Diamagnetism and the Landau bound combined

(a) A particle in the plane has H = Π² + V, where Π = p − A and ħ = 2m = 1. The field curl A is B = 3r/2 + 2, and V = 3r⁶. Enclose its lowest energy E₀ over all angular momenta.
(b) As in (a), with B = 6r + 2.

Bounds are rounded outwards (lower ones down, upper ones up). Gaps and percentages come from the rounded numbers as printed.

(a) As [Π₁, Π₂] = iB, Π² − B is a square. By the diamagnetic inequality also Π² ≥ div W − W² for any radial field W, with div W = W′ + W/r. Mixing them in shares θ and 1 − θ gives H ≥ U = V + θB + (1 − θ)(div W − W²).

θ = 1 has U = 3r⁶ + 3r/2 + 2, and so E₀ ≥ 2.

θ = 0 with W = r³ + 5r/3 has
  U = 3r⁶ + (−r⁶ − 10r⁴/3 + 11r²/9 + 10/3) = 2r⁶ − 10r⁴/3 + 11r²/9 + 10/3
  U − 19/6 = 2r⁶ − 10r⁴/3 + 11r²/9 + 1/6 = 2r²(r² − 7/8)² + (1/6)(r² − 1)² + 7r²/288 ≥ 0
so E₀ ≥ 19/6 > 3.16.

θ = 1/4 with W = r³ + 11r/6 has
  U = 3r⁶ + (1/4)(3r/2 + 2) + (3/4)(−r⁶ − 11r⁴/3 + 23r²/36 + 11/3) = 9r⁶/4 − 11r⁴/4 + 23r²/48 + 3r/8 + 13/4
  U − 13/4 = 9r⁶/4 − 11r⁴/4 + 23r²/48 + 3r/8 = r(r − 5/6)²(9r³/4 + 15r²/4 + 31r/16 + 27/50) + 17r³/200 + 97r²/2880 ≥ 0
so E₀ ≥ 13/4 = 3.25.

Upper bound. Take A azimuthal, of size r²/2 + r. Radial states see the potential 3r⁶ + r⁴/4 + r³ + r². The state ψ = e^(−a²r²/2) has ⟨rⁿ⁺²⟩/⟨rⁿ⟩ = (n + 2)/(2a²) and ⟨r⟩ = √π/(2a), and kinetic energy a². So ⟨H⟩ = a² + 18/a⁶ + 1/(2a⁴) + 3√π/(4a³) + 1/a², which has a minimum near a = 1.72, and a = 5/3 gives E₀ ≤ 25/9 + 13122/15625 + 81/1250 + 81√π/500 + 9/25 < 4.33.

So 3.25 ≤ E₀ ≤ 4.33, a gap of 31% of ⟨Π²⟩ (3.54). Numerically (uncertified) E₀ ≈ 4.186. On the same scale the lower bounds 2.00, 3.16 and 3.25 miss it by 62%, 29% and 26%, and the upper by 4.1%.

(b) θ = 1 has U = 3r⁶ + 6r + 2, and so E₀ ≥ 2.

θ = 0 with W = r³ + 5r/3 has
  U = 3r⁶ + (−r⁶ − 10r⁴/3 + 11r²/9 + 10/3) = 2r⁶ − 10r⁴/3 + 11r²/9 + 10/3
  U − 19/6 = 2r⁶ − 10r⁴/3 + 11r²/9 + 1/6 = 2r²(r² − 7/8)² + (1/6)(r² − 1)² + 7r²/288 ≥ 0
so E₀ ≥ 19/6 > 3.16.

θ = 3/4 with W = 4r + 1/3 has
  U = 3r⁶ + (3/4)(6r + 2) + (1/4)(−16r² − 8r/3 + 71/9 + 1/(3r)) = 3r⁶ − 4r² + 23r/6 + 125/36 + 1/(12r)
  r(U − 53/12) = 3r⁷ − 4r³ + 23r²/6 − 17r/18 + 1/12 = (r − 2/3)²[(625/192)(r − 6/25)² + 3r⁵ + 4r⁴ + 4r³ + 25r²/96] + 23r⁴/576 + 17r³/36 ≥ 0
so E₀ ≥ 53/12 > 4.41.

Upper bound. Take A azimuthal, of size 2r² + r. Radial states see the potential 3r⁶ + 4r⁴ + 4r³ + r². The state ψ = e^(−a²r²/2) has ⟨rⁿ⁺²⟩/⟨rⁿ⟩ = (n + 2)/(2a²) and ⟨r⟩ = √π/(2a), and kinetic energy a². So ⟨H⟩ = a² + 18/a⁶ + 8/a⁴ + 3√π/a³ + 1/a², which has a minimum near a = 1.92, and a = 2 gives E₀ ≤ 4 + 9/32 + 1/2 + 3√π/8 + 1/4 = 161/32 + 3√π/8 < 5.70.

So 4.41 ≤ E₀ ≤ 5.70, a gap of 25% of ⟨Π²⟩ (5.25). Numerically (uncertified) E₀ ≈ 5.570. On the same scale the lower bounds 2.00, 3.16 and 4.41 miss it by 68%, 46% and 22%, and the upper by 2.5%.